Bounds on the spin states of a linear bridge between formally t₂g¹ and t₂g³ ions

The cluster has eight orbitals and eight electrons, with model parameters in eV:
- ion A: orbitals xz, yz and xy at ε = 3.5, with yz raised by 0.3; U = 3, J = 0.5
- ligand L: orbitals x and y at ε = 0; no interaction
- ion B: orbitals xz, yz and xy at ε = −1; U = 3, J = 0.5
Each atom has Σ εᵢnᵢ + U Σ nᵢ↑nᵢ↓, plus Kanamori's (U − 5J/2)nᵢnⱼ − 2J Sᵢ·Sⱼ + J(c†ᵢ↑c†ᵢ↓cⱼ↓cⱼ↑ + h.c.) for each pair of its orbitals. The hopping −t Σσ (c†ᵢσ cⱼσ + h.c.) has t = 0.4 for A(xz)–L(x), A(yz)–L(y), B(xz)–L(x) and B(yz)–L(y).

E(S) is this finite model's lowest energy with total spin S, measured from 5 eV, the rounded minimum without hopping. Which spin is lowest, and how much of the Hilbert space does a proof need?

Bounds are rounded outwards (lower ones down, upper ones up, after a tiny safety margin that can shift even round values). Differences and percentages come from the printed numbers, and those marked ≤ are rounded up.

Write n(s) for an atom with n electrons and spin s. The atomic multiplets used below are
- A: 1(1/2) at 3.5; 2(1) at 8.5 and 8.8; 2(0) at 9.5 and 9.8; 3(1/2) at 16.8
- L: 0 for any filling
- B: 2(1) at −0.5; 3(3/2) at 1.5; 3(1/2) at 3; 4(1) at 7.5

Sort the states of spin S into classes by the multiplet on each atom. If a state's parts have lengths xₖ, then ⟨H⟩ ≥ Σ fₖxₖ² − 2Σ τₖₗxₖxₗ, where fₖ is class k's atomic energy and τₖₗ, for l < k, is the norm of the hopping between two classes. So this comparison matrix's lowest eigenvalue bounds E(S) from below. H also conserves the parity of the electron count in each of {A(xz), L(x), B(xz)}, {A(yz), L(y), B(yz)}, A(xy) and B(xy), so each parity sector can have its own matrix, and E(S) is at least the least of their bounds. Numerically a lowest state lies in (odd, odd, odd, odd) for S = 1 and 2. There the matrix has 124 classes for S = 1 and 72 classes for S = 2, of which the table lists the main ones.

class | A L B | f | τ to earlier rows, S = 1 | τ to earlier rows, S = 2 | x² at the bound, S = 2 | true weight
1 | 1(1/2) 4(0) 3(3/2) | 0 | – | – | 0.968 | 0.970
2 | 1(1/2) 4(0) 3(1/2) | 1.5 | – | no such state | – | –
3 | 2(1) 4(0) 2(1) | 3 | – | – | 0.0002 | 0.0001
4 | 2(1) 4(0) 2(1) | 3.3 | – | – | 0.0002 | 0.00008
5 | 2(1) 3(1/2) 3(3/2) | 5 | 0.490 to 1, 0.462 to 3 | 0.490 to 1, 0.462 to 3 | 0.010 | 0.009
6 | 2(1) 3(1/2) 3(3/2) | 5.3 | 0.490 to 1, 0.462 to 4 | 0.490 to 1, 0.462 to 4 | 0.009 | 0.008
7 | 1(1/2) 3(1/2) 4(1) | 6 | 0.566 to 1, 0.490 to 2 | 0.566 to 1 | 0.008 | 0.009
8 | 2(0) 3(1/2) 3(3/2) | 6 | 0.283 to 1 | 0.283 to 1 | 0.002 | 0.002
9 | 2(0) 3(1/2) 3(3/2) | 6.3 | 0.283 to 1 | 0.283 to 1 | 0.002 | 0.002
10 | 2(1) 2(0) 4(1) | 11 | 0.566 to 5, 0.400 to 7 | 0.566 to 5, 0.400 to 7 | 0.00007 | 0.00004
11 | 2(1) 2(1) 4(1) | 11 | 0.400 to 5, 0.490 to 7 | 0.400 to 5, 0.400 to 7 | 0.00005 | 0.00003
12 | 2(1) 2(0) 4(1) | 11.3 | 0.566 to 6, 0.400 to 7 | 0.566 to 6, 0.400 to 7 | 0.00006 | 0.00004
13 | 2(1) 2(1) 4(1) | 11.3 | 0.400 to 6, 0.490 to 7 | 0.400 to 6, 0.400 to 7 | 0.00005 | 0.00002
14 | 3(1/2) 2(1) 3(3/2) | 13.3 | 0.327 to 5, 0.327 to 6, 0.490 to 8, 0.490 to 9 | 0.327 to 5, 0.327 to 6, 0.490 to 8, 0.490 to 9 | 0.00007 | 0.00002
the rest | … | … | … | … | 0.0002 | 0.0001

With their entries unrounded, the whole matrices' lowest eigenvalues are at least −0.17766 and −0.17482. Next, keep all states below a cut in f. Alone they give an upper bound. Keeping their coupling to the rest, whose own block is replaced by floors from its comparison matrix, gives a lower bound. For S = 2 the cuts keep 3, 3, 24, 117 and 408 of 720 states. The last row is a verified diagonalization, and the others took 66 s in all.

method | E(1) | E(2)
classes by charge alone | ≥ −0.21775 | ≥ −0.18473
classes by multiplet | ≥ −0.21055 | ≥ −0.20399
classes by multiplet and parity | ≥ −0.17766 | ≥ −0.17482
cut at 1 eV | [−0.178, 0.001] | [−0.175, 0.001]
cut at 3 eV | [−0.178, 0.001] | [−0.175, 0.001]
cut at 6 eV | [−0.17629, −0.09184] | [−0.17453, −0.09222]
cut at 10 eV | [−0.17204, −0.16794] | [−0.17200, −0.16811]
cut at 16 eV | [−0.17122, −0.17120] | [−0.17150, −0.17147]
all states | [−0.171220, −0.171219] | [−0.171496, −0.171495]

For S = 2 the multiplet bound in the sector shown misses the last row's upper end by 0.003325 eV, or 1.9% of |E(2)|, which measures the gain from hopping. Making the true state's couplings between classes all negative changes nothing, so the slack comes from its parts not attaining the norms and floors. Finer classes needn't help: for S = 2, splitting the charge classes by multiplet lowers the bound. The ground state is a quintet, as the same diagonalization puts the spins not shown at or above 1.314 eV, and the triplet is 0.275 to 0.277 meV higher. Given its upper bound, the rows down to the cut at 16 eV already exclude the other spin shown. Comparing the bounds by multiplet and parity with each other would wrongly favour S = 1.

With every hopping scaled, the bound by multiplet and parity and a Lanczos vector give these brackets.

factor | E(1) | E(2) | width/|E(2)|
0.25 | [−0.01081, −0.01078] | [−0.01080, −0.01078] | ≤0.19%
0.5 | [−0.04347, −0.04307] | [−0.04330, −0.04308] | 0.51%
1.5 | [−0.416, −0.381] | [−0.400, −0.382] | 4.7%
2 | [−0.789, −0.669] | [−0.728, −0.673] | 8.2%